Nine strictly correlated electrons in a Gaussian cloud with a Gaussian core

In continuous three-dimensional space, nine electrons have a density ρ that is the sum of a part ∝ exp(−r²), holding 2, and a part ∝ exp(−r²/9), holding 7. Pairs at distance d repel with w = 1/d. V is the least mean repulsion of any plan, a joint distribution of the 9 positions with density ρ.

Bounds on V are rounded outwards (lower ones down, upper ones up), and percentages come from the printed numbers unless stated otherwise. Each ⟨1/r⟩_k is rounded up.

A simple plan puts electron k in the k-th concentric shell of unit charge, in a random direction. By Newton's theorem it sees the inner ones as central charges, so V ≤ Σ(k − 1)⟨1/r⟩_k ≤ 1·0.839 + 2·0.601 + 3·0.455 + 4·0.366 + 5·0.307 + 6·0.263 + 7·0.223 + 8·0.175 ≤ 10.95.

Upper bounds. The mean number N(r) within r is 1, 2, … at r = 0.983, 1.43, 1.94, 2.48, 3.00, 3.53, 4.13, 4.94. Cut ρ into 1800 thin shells of equal weight, deal them into 200 equally likely configurations, optimize each one's angles and rotate it at random. Placing electrons at N(r) = t, 1 + t, 2 + t, … for 0 < t < 1 gives V ≤ 9.2955, the zigzag t, 2 − t, 2 + t, 4 − t, 4 + t, … gives 9.2493, and annealing the deal gives 9.2428 (6 s).

Lower bounds. Suppose w ≥ g = u(r) + u(r′) + Σ_{l≤L} K_l(r, r′) P_l(cos θ) at all radii and mutual angles θ, where each kernel K_l is positive semidefinite. Summed over all pairs and self-pairs, its term is a sum of squared multipole moments, which average at least those of ρ (zero for l > 0). So V ≥ 8∫ρu + ½∬ρρK₀ − ½Σ∫ρK_l(r, r). A semidefinite program finds g in 18 radial splines, and interval arithmetic checks it everywhere, lowering it slightly where needed. Gaps to the best plan are relative to its repulsion:
L | unknowns | V ≥ | gap | time | g at r = r′ = 2.7
0 | 171 | 7.3141 | 21% | 5 s | 0.185
1 | 342 | 9.0273 | 2.3% | 6 s | 0.259 + 0.099 cos θ
2 | 513 | 9.2115 | 0.34% | 7 s | 0.281 + 0.135 cos θ + 0.039 P₂
3 | 684 | 9.2291 | 0.15% | 10 s | 0.290 + 0.151 cos θ + 0.057 P₂ + 0.012 P₃
4 | 855 | no gain | 0.15% | 10 s | 0.290 + 0.151 cos θ + 0.057 P₂ + 0.012 P₃
Terms of g under 0.0005 in size are left out.

So 9.2291 ≤ V ≤ 9.2428. What follows is uncertified. In the best plan, multipole fluctuations account for 11% of the unrounded gap (l = 1), 20% (l = 2) and 9% (l = 3). The rest is any other l, w − g on the plan's pairs, and discretization.

The bound's derivative approximates the Kantorovich potential v = δV/δρ; a trap −v would balance the repulsion. The last three columns are averages over the best plan, for an electron at r and for the count within r:
r | N(r) | ρ | v − v(6.4) | r² × outward force | distance to nearest neighbour | count's variance
0.51 | 0.20 | 0.32 | 2.20 | 0.09 | 1.9 | 0.16
0.78 | 0.59 | 0.24 | 2.08 | 0.29 | 1.8 | 0.24
1.2 | 1.49 | 0.12 | 1.86 | 0.80 | 1.8 | 0.27
1.6 | 2.35 | 0.063 | 1.63 | 1.46 | 2.0 | 0.52
2 | 3.11 | 0.036 | 1.40 | 2.17 | 2.2 | 0.34
2.5 | 4.03 | 0.024 | 1.14 | 3.03 | 2.7 | 0.39
3 | 4.99 | 0.017 | 0.917 | 3.80 | 2.8 | 0.33
3.4 | 5.76 | 0.013 | 0.758 | 4.36 | 3.1 | 0.44
3.9 | 6.64 | 0.0086 | 0.583 | 4.99 | 3.3 | 0.45
4.5 | 7.51 | 0.0049 | 0.404 | 5.62 | 3.5 | 0.35
5.5 | 8.43 | 0.0016 | 0.166 | 6.35 | 4.4 | 0.40
6.4 | 8.80 | 0.00049 | 0 | 6.77 | 5.2 | 0.16

How closely the rounded series for g follow w at r = r′ = 2.7:
θ | w | L = 1 | L = 2 | L = 4
15° | 1.419 | 0.355 | 0.446 | 0.497
30° | 0.716 | 0.345 | 0.422 | 0.460
45° | 0.484 | 0.329 | 0.386 | 0.409
60° | 0.370 | 0.309 | 0.344 | 0.353
75° | 0.304 | 0.285 | 0.300 | 0.302
90° | 0.262 | 0.259 | 0.262 | 0.262
105° | 0.233 | 0.233 | 0.230 | 0.232
120° | 0.214 | 0.210 | 0.209 | 0.213
150° | 0.192 | 0.173 | 0.188 | 0.191
180° | 0.185 | 0.160 | 0.185 | 0.184

Each program's dual is a relaxed pair distribution. In any plan 9 + 2⟨Σ_{i<j} P_l(cos θ)⟩ is a mean square, but these distributions need to keep it nonnegative only for l ≤ L:
l | L = 1 | L = 2 | L = 4 | plan
1 | 0.3 | 0.03 | 0.1 | 0.1
2 | −22 | 1.9 | 1.6 | 2.1
3 | 19 | −9 | 2.1 | 3
4 | 28 | 31 | 16 | 26
5 | −2.1 | −3 | 14 | 2.7
6 | −1.1 | 18 | 1.4 | 8

Some of the plan's configurations, as radii and angles from the outermost, with their repulsion before rounding:
5.5 at 0°, 5.1 at 94°, 3.4 at 111°, 3.2 at 105°, 2.7 at 164°, 1.9 at 75°, 1.8 at 44°, 1.7 at 68°, 0.40 at 156°: repulsion 9.26
5.7 at 0°, 4.8 at 94°, 3.4 at 141°, 3.3 at 77°, 3.0 at 121°, 2.0 at 62°, 1.6 at 43°, 1.4 at 127°, 0.60 at 103°: repulsion 9.25
7.8 at 0°, 4.3 at 95°, 3.7 at 86°, 2.9 at 138°, 2.8 at 132°, 2.1 at 51°, 2.0 at 45°, 1.0 at 106°, 0.73 at 98°: repulsion 9.08
6.5 at 0°, 4.2 at 91°, 3.9 at 87°, 3.2 at 147°, 2.9 at 122°, 2.1 at 61°, 1.8 at 37°, 1.0 at 110°, 0.84 at 106°: repulsion 9.18
4.7 at 0°, 4.4 at 87°, 3.9 at 170°, 3.9 at 81°, 2.7 at 92°, 2.5 at 88°, 1.3 at 128°, 1.2 at 15°, 0.94 at 112°: repulsion 9.32